A moment hierarchy for spins 1/2 on a decagonal antiprism

All 20 sites have spin s = 1/2. H = Σ J Sᵢ·Sⱼ over 40 bonds:
J = 1 on the path 1–2–…–20, 1–10, 1–11, 1–12, 2–12, 2–13, 3–13, 3–14, 4–14, 4–15, 5–15, 5–16, 6–16, 6–17, 7–17, 7–18, 8–18, 8–19, 9–19, 9–20, 10–20, 11–20
It has 1,048,576 states and 40 site symmetries. Enclose its ground-state energy E₀.

Bounds are rounded outwards (lower ones down, upper ones up), and μ is rounded up. Gaps and percentages come from the printed bounds.

Luttinger–Tisza. The matrix J has det(x − J) = x(x + 2)²(x + 1)⁴(x − 4)(x² − 5)²(x⁴ − 2x³ − 6x² + 2x + 1)². Its lowest eigenvalue is about −2.2361 (2-fold), so J + μ ⪰ 0 for μ = 2.237. Then H + ½Σ μSᵢ² is a sum of squares, and E₀ ≥ −½Σ μ s(s+1) = −½(20×2.237×0.75) ≥ −16.7775. With s² instead, unentangled states have ⟨H⟩ ≥ −5.5925.

Or split H into solvable pieces and their symmetry images, and add up the minima. S(A) sums the spins on the sites A:
  0.25 S₁·S(2,10) ≥ −0.25×(1/2)×(1 + 1) = −0.25 [20 images]
  0.25 S(1,2,12)² ≥ 0.25×(1/2)×(3/2) = 0.1875 [20 images]
Pairs in several pieces get their full J: 0.5 + 2×0.25 = 1 on 1–2; 2×0.5 = 1 on 1–11 (and pairs equivalent by symmetry). Subtract the squares' s(s+1) terms, 15×0.75 = 11.25. So E₀ ≥ −20×0.25 + 20×0.1875 − 11.25 = −12.5. Luttinger–Tisza's optimum would make 0.25 S(1,2,12)² ≈ 0.03, below its minimum.

Singlets on 1–12, 2–13, 3–14, 4–15, 5–16, 6–17, 7–18, 8–19, 9–20, 10–11 give E₀ ≤ −10×0.75 = −7.5.

Matrix-product states of spin 0 keeping 10, 30, 100 and 247 multiplets (3 s) certify E₀ ≤ −9.6607, −9.7414, −9.7446 and −9.7446. From below, minimize ⟨H⟩ over moments that obey ⟨O†O⟩ ≥ 0 for O in a growing span of operators, and two commutator conditions that any ground state meets. Quadratics are Sᵢ·Sⱼ, Sᵢ×Sⱼ and the symmetric traceless tensors SᵢᵃSⱼᵇ. Gaps are relative to the best trial energy, −9.7446:
  the identity and the 20 spins, which is Luttinger–Tisza with the best μ (10 moments, <0.1 s): E₀ ≥ −16.7706, gap 72%
  + quadratics on the 40 bonds (85 moments, 0.2 s): E₀ ≥ −10.6465, gap 9.3%
  + quadratics on 80 pairs within distance 2 (229 moments, 0.2 s): E₀ ≥ −10.3785, gap 6.5%
  + quadratics on all 190 pairs (440 moments, 0.9 s): E₀ ≥ −10.1165, gap 3.8%
  + ⟨[H, Sᵢ·Sⱼ×Sₖ]⟩ = 0 (440 moments, 0.7 s): E₀ ≥ −10.0984, gap 3.6%
  + ⟨[O†, [H, O]]⟩ ≥ 0 (440 moments, 4 s): E₀ ≥ −10.0625, gap 3.3%
  + Sᵢ(Sⱼ·Sₖ) and Sᵢ·Sⱼ×Sₖ on connected sites (1321 moments, 8 s): E₀ ≥ −9.8666, gap 1.3%
So −0.49333 ≤ E₀/20 ≤ −0.48723. Entanglement gains at least −5.5925 + 9.7446 = 4.1521, and the enclosure's width, 0.122, is 2.9% of that.

The quadratics gain 6.6541 in reaching −10.1165. That bound falls to −10.2551 (2% of the gain lost) without Sᵢ·Sⱼ, falls to −10.3840 (4% of the gain lost) without Sᵢ×Sⱼ and falls to −10.1858 (1% of the gain lost) without the tensors.

Uncertified mean ⟨Sᵢ·Sⱼ⟩ in the last relaxation (trial state in brackets), for 150 of the 190 pairs:
  distance 1: −0.364 (−0.341) on 20 pairs like 1–2, −0.129 (−0.146) on 20 pairs like 1–11
  distance 2: 0.100 (0.083) on 20 pairs like 1–3, 0.112 (0.116) on 20 pairs like 1–13
  distance 3: −0.046 (−0.020) on 20 pairs like 1–4, −0.091 (−0.096) on 20 pairs like 1–14
  distance 4: −0.002 (−0.019) on 20 pairs like 1–5
  distance 5: 0.007 (0.028) on 10 pairs like 1–6
The pieces' gap of 28% arises as the trial state's unrounded correlations give 0.25 S₁·S(2,10) ≈ −0.17 against −0.25 and 0.25 S(1,2,12)² ≈ 0.25 against 0.1875.

With ⟨H⟩ at most the trial energy, quadratics and commutators certify that in any ground state ⟨Sᵢ·Sⱼ⟩, averaged over the 20 pairs like 1–11, is in [−0.213, −0.054], out of [−0.75, 0.25]. Likewise S(S+1) ≤ 2.5, so the total spin is at most 1.